Building the Kantorovich potential of four atoms on 10 sites of a face-centred cubic lattice

A finite lattice model has four atoms, at most one per site. With coordinates in units of 1/√2, the sites are A (1,1,0), B (0,2,0), C (2,2,0), D (1,0,1), E (2,1,1), F (1,2,1), G (0,3,1), H (2,3,1), J (1,1,2), K (3,2,3). The soft-core pair energy 200/(1 + r⁶/27) is rounded to w = 193, 154, 100, 59, 36, 22, 15, 7 at squared distances r² = 1, 2, 3, 4, 5, 6, 7, 9. The mean occupations are ρ = A 0.5, B 0.15, C 0.6, D 0.5, E 0.4, F 0.6, G 0.25, H 0.45, J 0.3, K 0.25. A plan is a mixture of configurations (lists of occupied sites) with these means, and V is the least mean repulsion of any plan. No quantum state with these occupations has less.

The pair energies are
    B   C   D   E   F   G   H   J   K
A 193 193 193 193 193 100 100 154  15
B     154 100 100 193 193 100 100   7
C         100 193 193 100 193 100  36
D             193 154  36  36 193  22
E                 193  59 154 193 100
F                     193 193 193  59
G                         154 100  15
H                             100 100
J                                 100

Given any potential u on the sites, call a configuration's repulsion minus its sum of u its net energy. If c is the lowest of the 210 net energies, averaging gives V ≥ c + Σ u_i ρ_i. Start from the Hartree potential Σ_{j≠i} w_ij ρ_j, rounded: u = A 554, B 520, C 513, D 430, E 607, F 603, G 399, H 470, J 537, K 195. The lowest is BEHJ, with c = 747 − 520 − 607 − 470 − 537 = −1387, so V ≥ −1387 + 2003.5 = 616.5.

If every lowest configuration has at most k atoms in a set S, but ρ(S) > k, raising u on S by δ gains δ(ρ(S) − k), until a fuller configuration ties. Each step scans many sets for an S with a large gain. It lists the configurations that are lowest, then one that ties with them soonest and its present net energy.
1. S = ACDFK has ρ = 2.45 but gets none from BEHJ. BDEH has 1 there, at 683 − 520 − 430 − 607 − 470 = −1344, so δ = 43. Now u = (597, 520, 556, 473, 607, 646, 399, 470, 537, 238), c = −1387, V ≥ 721.85.
2. S = CFGH has ρ = 1.9 but gets 1 from BDEH, BEHJ. CDGK has 2 there, at 309 − 556 − 473 − 399 − 238 = −1357, so δ = 30. Now u = (597, 520, 586, 473, 607, 676, 429, 500, 537, 238), c = −1417, V ≥ 748.85.
3. S = ACDEFHJ has ρ = 3.35 but gets at most 3 from BDEH, BEHJ, CDGK. ACHJ has 4 there, at 840 − 597 − 586 − 500 − 537 = −1380, so δ = 37. Now u = (634, 520, 623, 510, 644, 713, 429, 537, 574, 238), c = −1528, V ≥ 761.8.
4. S = FGK has ρ = 1.1 but gets none from ACHJ, BDEH, BEHJ. ADFH has 1 there, at 869 − 634 − 510 − 713 − 537 = −1525, so δ = 3. Now u = (634, 520, 623, 510, 644, 716, 432, 537, 574, 241), c = −1528, V ≥ 765.1.
5. S = ABCEF has ρ = 2.25 but gets 2 from ACHJ, ADFH, AFHJ, BDEH, BEHJ, CDEG, CEGJ. ACFK has 3 there, at 689 − 634 − 623 − 716 − 241 = −1525, so δ = 3. Now u = (637, 523, 626, 510, 647, 719, 432, 537, 574, 241), c = −1534, V ≥ 765.85.
6. S = CEFH has ρ = 2.05 but gets 2 from ACFK, ACHJ, ADFH, AFHJ, BDEH, BEHJ, CDEG, CEGJ. CDFH has 3 there, at 869 − 626 − 510 − 719 − 537 = −1523, so δ = 11. Now u = (637, 523, 637, 510, 658, 730, 432, 548, 574, 241), c = −1556, V ≥ 766.4.
7. S = ABCDEFJ has ρ = 3.05 but gets 3 from ACFK, ACHJ, ADFH, AFHJ, BDEH, BEHJ, CDEG, CDFH, CEGJ. ACFJ has 4 there, at 1026 − 637 − 637 − 730 − 574 = −1552, so δ = 4. Now u = (641, 527, 641, 514, 662, 734, 432, 548, 578, 241), c = −1568, V ≥ 766.6.
8. S = DJK has ρ = 1.05 but gets 1 from ACFJ, ACFK, ACHJ, ADFH, AFHJ, BCEJ, BDEH, BEHJ, CDEG, CDFH, CEGJ. CDFK has 2 there, at 564 − 641 − 514 − 734 − 241 = −1566, so δ = 2. Now u = (641, 527, 641, 516, 662, 734, 432, 548, 580, 243), c = −1570, V ≥ 766.7.

The lowest configurations can now be mixed into ρ, and such a plan attains the bound:
probability | configuration | repulsion | sum of u
0.25 | CDEG | 100 + 193 + 100 + 193 + 36 + 59 = 681 | 2251
0.2 | ACFK | 193 + 193 + 15 + 193 + 36 + 59 = 689 | 2259
0.15 | ADFH | 193 + 193 + 100 + 154 + 36 + 193 = 869 | 2439
0.15 | BEHJ | 100 + 100 + 100 + 154 + 193 + 100 = 747 | 2317
0.1 | AFHJ | 193 + 100 + 154 + 193 + 193 + 100 = 933 | 2503
0.05 | ACFJ | 193 + 193 + 154 + 193 + 100 + 193 = 1026 | 2596
0.05 | CDFH | 100 + 193 + 193 + 154 + 36 + 193 = 869 | 2439
0.05 | CDFK | 100 + 193 + 36 + 154 + 22 + 59 = 564 | 2134
Hence V = 0.25·681 + 0.2·689 + 0.15·869 + 0.15·747 + 0.1·933 + 0.05·1026 + 0.05·869 + 0.05·564 = 766.7, which is 235.05 below the mean field, Σ_{i<j} w_ij ρ_i ρ_j ≈ 1001.75. Relative to that 235.05, the gap was 64% initially, 7.6% after step 2, 0.68% after step 4, 0.13% after step 6 and 0.043% after step 7.

An error in the potential leaves the bound valid, at this price:
change | a lowest configuration | change in c | change in Σ u_i ρ_i | loss
u_C + 5 | ACFJ | −5 | 3 | 2
u_C − 5 | ADFH | 0 | −3 | 3
u_A + 5 | ACFJ | −5 | 2.5 | 2.5
u_A − 5 | BCEJ | 0 | −2.5 | 2.5
u_H + 5 | ACHJ | −5 | 2.25 | 2.75
u_H − 5 | ACFJ | 0 | −2.25 | 2.25
u_J + 5 | ACFJ | −5 | 1.5 | 3.5
u_J − 5 | ACFK | 0 | −1.5 | 1.5